The hyperfine ground state of an organic radical with 13 nuclei

A spin 1/2, S₁, has H = Σ A S₁·I (model values, MHz) with 1 × ¹³C (I = 1/2, A = 50), 4 × ²H (I = 1, A = 12), 2 × ²H (I = 1, A = 10), 2 × ¹H (I = 1/2, A = 5), 2 × ¹⁹F (I = 1/2, A = 1) and 2 × ¹⁹F (I = 1/2, A = −15). Bound the lowest energy E₀.

Bounds are rounded outwards (lower ones down, upper ones up), term by term in the sums for δ and for the coupled state. Errors come from the printed bounds.

E₀ is at least the sum of the minima of H's parts, and for spins a ≤ b a dot product lies between −a(b+1) and ab. Nucleus by nucleus, E₀ ≥ −50×(1/2)×(1/2 + 1) − 4×12×(1/2)×(1 + 1) − 2×10×(1/2)×(1 + 1) − 2×5×(1/2)×(1/2 + 1) − 2×1×(1/2)×(1/2 + 1) − 2×15×(1/2)×(1/2) = −122.

Call the groups' total spins S₂ to S₇. A star of bonds has no sign problem, so by Perron–Frobenius the ground state has each at its largest size, K = 1/2 for S₂, 4×1 = 4 for S₃, 2×1 = 2 for S₄, 2×1/2 = 1 for S₅, 2×1/2 = 1 for S₆ and 2×1/2 = 1 for S₇. Lieb–Mattis gives its total spin, S = |1/2 + 4 + 2 + 1 + 1 − 1 − 1/2| = 7. The collinear state gives E₀ ≤ −(1/2)×(50×1/2 + 12×4 + 10×2 + 5×1 + 1×1 + 15×1) = −57, and group by group E₀ ≥ −50×(1/2)×(1/2 + 1) − 12×(1/2)×(4 + 1) − 10×(1/2)×(2 + 1) − 5×(1/2)×(1 + 1) − 1×(1/2)×(1 + 1) − 15×(1/2)×1 = −96.

Slice the couplings into nested layers, each with one coupling to a sum of spins S(…):
  38 S₁·S₂ ≥ −38×(1/2)×(1/2 + 1) = −28.5
  2 S₁·S(2,3) ≥ −2×(1/2)×(9/2 + 1) = −5.5
  5 S₁·S(2,3,4) ≥ −5×(1/2)×(13/2 + 1) = −18.75
  4 S₁·S(2,3,4,5) ≥ −4×(1/2)×(15/2 + 1) = −17
  S₁·S(2…6) ≥ −1×(1/2)×(17/2 + 1) = −4.75
  −15 S₁·S₇ ≥ −15×(1/2)×1 = −7.5
So E₀ ≥ −82.

The negative couplings give at least −7.5, and the positive ones can be treated better. For spin 1/2 and A > 0 the ground state has every group up and the central spin down, mixed with single flip-flops. Its energy is −ΣAK/2 − δ, where the secular equation reads δ = Σ A²K/(2ΣAK + 2δ − A). Here 2ΣAK = 198 and A²K = 50²×1/2 = 1250, 12²×4 = 576, 10²×2 = 200, 5²×1 = 25, 1²×1 = 1. The right side falls with δ, so upper and lower bounds alternate, starting from half the largest A:
  δ ≤ 25 gives δ ≥ 1250/198 + 576/236 + 200/238 + 25/243 + 1/247 ≥ 6.313 + 2.44 + 0.84 + 0.102 + 0.004 = 9.699
  δ ≥ 9.699 gives δ ≤ 1250/167.398 + 576/205.398 + 200/207.398 + 25/212.398 + 1/216.398 ≤ 7.47 + 2.81 + 0.97 + 0.12 + 0.005 = 11.375
  δ ≤ 11.375 gives δ ≥ 1250/170.75 + 576/208.75 + 200/210.75 + 25/215.75 + 1/219.75 ≥ 7.32 + 2.759 + 0.948 + 0.115 + 0.004 = 11.146
  δ ≥ 11.146 gives δ ≤ 1250/170.292 + 576/208.292 + 200/210.292 + 25/215.292 + 1/219.292 ≤ 7.341 + 2.766 + 0.952 + 0.117 + 0.005 = 11.181
So E₀ ≥ −7.5 − (198/4 + 11.181) = −68.181.

From above, couple spins of sizes a and b to c (a ⊗ b → c), step by step. In a coupled state Sᵢ acts as gᵢS(X) (projection theorem), with g = 1 at first. Joining X to Y adds the energy G times the product S(X)·S(Y), where G = Σ A gᵢgⱼ over the bonds between them:
  Align S(3,4) to 6: g = 1/3 for spin 2 and 2/3 for spin 4.
  Align S(5,6) to 2: g = 1/2.
  S(3,4) with S₇, 6 ⊗ 1 → 5: product (30 − 42 − 2)/2 = −7, G = 0, energy 0; g scales by (42 − 7)/30 = 7/6 and −1/6.
  S₂ with S(3,4,7), 1/2 ⊗ 5 → 11/2: product (35.75 − 0.75 − 30)/2 = 2.5, G = 0, energy 0; g scales by (0.75 + 2.5)/35.75 = 1/11 and 10/11.
  S₁ with S(2,3,4,7), 1/2 ⊗ 11/2 → 5: product (30 − 0.75 − 35.75)/2 = −3.25, G = 50×(1/11) + 12×(70/99) + 10×(35/99) − 15×(−5/33) = 1865/99, energy < −61.224; g scales by (0.75 − 3.25)/30 = −1/12 and 13/12.
  S(1,2,3,4,7) with S(5,6), 5 ⊗ 2 → 7: product (56 − 30 − 6)/2 = 10, G = 5×(−1/12)×(1/2) + 1×(−1/12)×(1/2) = −0.25, energy −2.5.
So E₀ ≤ −61.224 − 2.5 = −63.724, with S = 7.

Diagonalizing 67 states certifies −67.592 ≤ E₀ ≤ −67.591 MHz. Measured from the upper end, and relative to the 10.591 that it gains below the collinear state, the errors are 514% for nuclei, 268% for groups, 136% for layers, 5.6% for δ and 37% for the coupled state. At total Sᶻ = 7, ⟨Sᶻ⟩ ≈ −0.391 for S₁, 0.415 for S₂, 3.886 for S₃, 1.955 for S₄, 0.992 for S₅, 0.999 for S₆ and −0.856 for S₇.